One electron on the bare nuclei of HFO₃S (SMILES O=S(=O)(O)F)

The 6 nuclei of HFO₃S are fixed by this idealized Z-matrix, in bohr and degrees:
O1
S2 O1 2.75
O3 S2 2.75 O1 123
O4 S2 3.05 O1 109 O3 125
F5 S2 3 O1 106 O3 −125
H6 O4 1.85 S2 107 O1 −135
One nonrelativistic electron in ℝ³ has H = −½Δ − Σ Zᵢ/rᵢ in atomic units. We enclose the deepest levels of this ion, HFO₃S⁴⁹⁺.

Bounds are rounded outwards (lower ones down, upper ones up). Percentages come from the printed numbers.

Near a nucleus Z, the other 5 attract by Φ + U₁ + U₂ + …, where the multipole Uₗ has the angular mean square (Mₗrˡ)²/(2l+1), so M₁ is the field. Its 1s level should be near e = −Z²/2 − Φ. Distances are shown rounded, but all sums use them unrounded.
S2: Φ = 2×8/2.75 + 8/3.05 + 9/3 + 1/4.003 ≈ 11.691, so e ≈ −139.691. The fields, 1.1 from O1, 1.1 from O3, 1.0 from F5, 0.86 from O4 and 1 more, combine to M₁ = 0.193; M₂ = 0.203 and M₃ = 0.356.
F5: Φ = 8/4.59 + 16/3 + 8/4.66 + 8/4.73 + 1/5.81 ≈ 10.655, so e ≈ −51.155. The fields, 1.8 from S2, 0.38 from O1, 0.37 from O3, 0.36 from O4 and 1 more, combine to M₁ = 2.69; M₂ = 0.709 and M₃ = 0.203.

Cutting space into disjoint balls and their exterior, with Neumann conditions, lowers every level. For a nucleus alone in a ball of radius d, the slopes of hydrogen's regular s and p solutions at Zd give floors, in units of Z²: S (d = 0.8) has its first two levels above −0.501×256 and −0.129×256; F (d = 1) has its first two levels above −0.501×81 and −0.149×81; O (d = 0.6) has no level under −0.509×64; H (d = 0.5) has no level under −3.056. In S2's ball the others attract by at most Σ Z/(distance − 0.8) ≈ 2×8/1.95 + 8/2.25 + 9/2.2 + 1/3.20, which rounds up to 16.2. The exterior's potential is harmonic, so it is lowest on some ball's surface. For each ball, here are that attraction, the floors under its first two levels, and the floor under the potential on its surface.
ball | others | first | second | surface
O1, O3 | 13.8 | −46.4 | – | −27.2
S2 | 16.2 | −144.5 | −49.3 | −36.2
O4 | 13.5 | −46.1 | – | −26.9
F5 | 14.8 | −55.4 | −26.9 | −23.8
H6 | 15.7 | −18.8 | – | −17.7
So at most 2 levels lie under ρ = −49.3, set by S2's second level, and the ground energy is at least −144.5, against −1250 for the united atom. The balls tried give no ρ a full hartree above the 1s levels of O, so those aren't enclosed.

With that count, Temple's lower bound lies about σ²/(−49.3 − e) under the energy of a trial function with variance σ². A plain 1s has σ² ≈ M₁²/Z² + 9M₂²/2Z⁴ + 45M₃²/Z⁶. The factor 1 + Σ Uₗ(1/(lZ²) + r/((l+1)Z)), over l ≤ L, cancels those multipoles and gains about 9M₁²/4Z⁴ + 15M₂²/2Z⁶ + 525M₃²/8Z⁸.
S2: σ² ≈ 0.193²/256 + 0.203²/14564 + 0.356²/372827 ≈ 0.00015, and with every remainder bounded it is at most 0.00015, costing 0.00015/90.4 = 1.7×10⁻⁶. Polarizing gains 1.3×10⁻⁶ + 1.8×10⁻⁸ + 1.9×10⁻⁹, and leaves σ² ≤ 3.2×10⁻⁶, 3.5×10⁻⁷, 1.4×10⁻⁹ for L = 1, 2, 3.
F5: σ² ≈ 2.69²/81 + 0.709²/1458 + 0.203²/11810 ≈ 0.090, and with every remainder bounded it is at most 0.091, costing 0.091/1.86 = 0.049. Polarizing gains 0.0025 + 7.1×10⁻⁶ + 6.3×10⁻⁸, and leaves σ² ≤ 0.00056, 5.3×10⁻⁵, 4.7×10⁻⁵ for L = 1, 2, 3.

Lehmann's method treats the 2 functions together: if (H−λ)(H−ρ) is negative on the span of m of them, m levels lie between λ and ρ. Terms between sites are bounded by Cauchy–Schwarz. This and Ritz's upper bounds take 0.2 s of interval arithmetic. The table has each level's enclosure without polarization, its widths before rounding as L grows, and the best enclosure.
level | near | L=0 | widths at L=1, 2, 3 | best | width/Φ
1 | S2 | [−139.6909438, −139.6909421] | 4×10⁻⁸, 4×10⁻⁹, 3×10⁻¹¹ | [−139.690943420, −139.690943419] | 9×10⁻⁹%
2 | F5 | [−51.205, −51.155] | 0.0003, 3×10⁻⁵, 2×10⁻⁵ | [−51.15800, −51.15797] | 0.0003%

To more digits F5's e is in [−51.1554739, −51.1554738], so level 2 lies between 0.00249 and 0.00253 below it. The balls' −144.5 was 3.4% too low.